Entropy of multiple bonds with restricted valence on the square lattice

Each edge of the infinite square lattice has a bond order from 0 to 2, and the four orders at a vertex must sum to 3, 4 or 5. All such assignments have weight 1. Bound κ = lim Z^(1/N), where Z sums these weights on a rectangle of N vertices, with the outgoing edges free. The entropy per vertex is ln κ.

Bounds are rounded outwards (lower ones down, upper ones up). Gaps and percentages come from the printed numbers.

Let λₙ and μₙ be the growth factors of Z per row on an open strip and on a cylinder, with rows of n vertices. Building Z column by column instead uses a matrix S that is symmetric, because the weights are mirror symmetric. Rayleigh's principle for S, with half of a strip as trial vector, gives κ^(n−m) ≥ λₙ/λₘ for even m < n, and tr Sⁿ gives κⁿ ≤ μₙ for even n (Calkin–Wilf).

Each growth factor is the top eigenvalue of a transfer matrix T, in which a row stands for the n edges that lead to the next. Rows equivalent under spatial symmetry or exchanging 0 with 2 form one class. Entry (i, j) sums the weights of all rows of class j that can follow one of class i. Rows that are forbidden, or that nothing can follow, are left out.

With no vertices a row is one free edge, so λ₀ = 3.
Strip of 1, on 0, 1: T = [10 6; 12 7], so λ₁ = (17 + 3√33)/2 ≈ 17.117.
Strip of 2, on 00, 01, 02, 11: T = [22 44 14 14; 22 48 18 14; 14 36 18 10; 28 56 20 17] maps (26, 28, 21, 33) to (2560, 2756, 2080, 3277), so 2756/28 ≤ λ₂ ≤ 3277/33. Numerically, λ₂ ≈ 98.669.
Cylinder of 2, joined both ways round, on 00, 01, 02, 11: T = [10 16 4 6; 8 18 5 5; 4 10 7 3; 12 20 6 7] maps (8, 8, 5, 10) to (288, 283, 177, 356), so 283/8 ≤ μ₂ ≤ 288/8. Numerically, μ₂ ≈ 35.571.
Strip of 3, on 000, 001, 002, 010, 011, 012, 020, 021, 101, 111: T = [49 94 58 42 100 38 21 62 47 31; 47 104 76 40 108 48 21 70 53 33; 29 76 68 28 82 40 19 62 41 25; 42 80 56 46 92 34 34 76 46 26; 50 108 82 46 114 50 28 82 56 34; 38 96 80 34 100 50 18 68 50 30; 21 42 38 34 56 18 41 70 31 15; 31 70 62 38 82 34 35 78 43 23; 47 106 82 46 112 50 31 86 57 33; 62 132 100 52 136 60 30 92 66 41] maps (27, 30, 23, 26, 32, 28, 17, 24, 32, 38) to (15360, 16964, 13172, 14776, 18248, 15908, 9820, 13644, 18184, 21706), so 16964/30 ≤ λ₃ ≤ 9820/17. Numerically, λ₃ ≈ 569.17.
Cylinder of 3, on 000, 001, 002, 011, 012, 111: T = [17 48 27 51 36 11; 16 46 32 52 38 10; 9 32 27 35 32 7; 17 52 35 55 44 11; 12 38 32 44 36 8; 22 60 42 66 48 13] maps (7, 7, 5, 8, 6, 9) to (1313, 1328, 957, 1461, 1150, 1717), so 1461/8 ≤ μ₃ ≤ 1150/6. Numerically, μ₃ ≈ 188.01.

Each eigenvalue lies between a Rayleigh quotient and the largest ratio (Tv)ᵢ/vᵢ of a positive vector (Collatz–Wielandt), and what follows uses those enclosures unrounded, or the exact values. The table skips some odd n, takes the best m, and gives the least gap so far in ln κ over the entropy, Δ ≈ 1.75 per vertex.
n | m | κ ≥ | κ ≤ | gap/Δ | time
1 | 0 | 5.7056 | – | – | <0.01 s
2 | 0 | 5.7349 | 5.9642 | 2.2% | <0.01 s
3 | 2 | 5.7685 | – | 1.9% | <0.01 s
4 | 2 | 5.7687 | 5.7792 | 0.10% | <0.01 s
5 | 4 | 5.7690 | – | 0.10% | <0.01 s
6 | 4 | 5.76908 | 5.76995 | 0.0086% | 0.01 s
8 | 6 | 5.769093 | 5.769184 | 0.00090% | 0.1 s
10 | 8 | 5.769093 | 5.769105 | 0.00012% | 2 s
12 | 10 | 5.7690933 | 5.7690948 | 1.5×10⁻⁵% | 17 s

Parity matters here: μ₃^(1/3) = 5.729 is below κ. In ln κ, the row n = 4 lies 0.0039% of Δ below the best lower bound and 0.10% above the best upper one, whereas the naive λ₄^(1/4) = 7.570 lies 16% above the upper.

Altogether 1.75251492 ≤ ln κ ≤ 1.75251519. Averaging each vertex weight independently, like Pauling, gives κ ≈ 9 × 51/81 = 5.6667, whose logarithm lies 1.0% of Δ below the lower bound.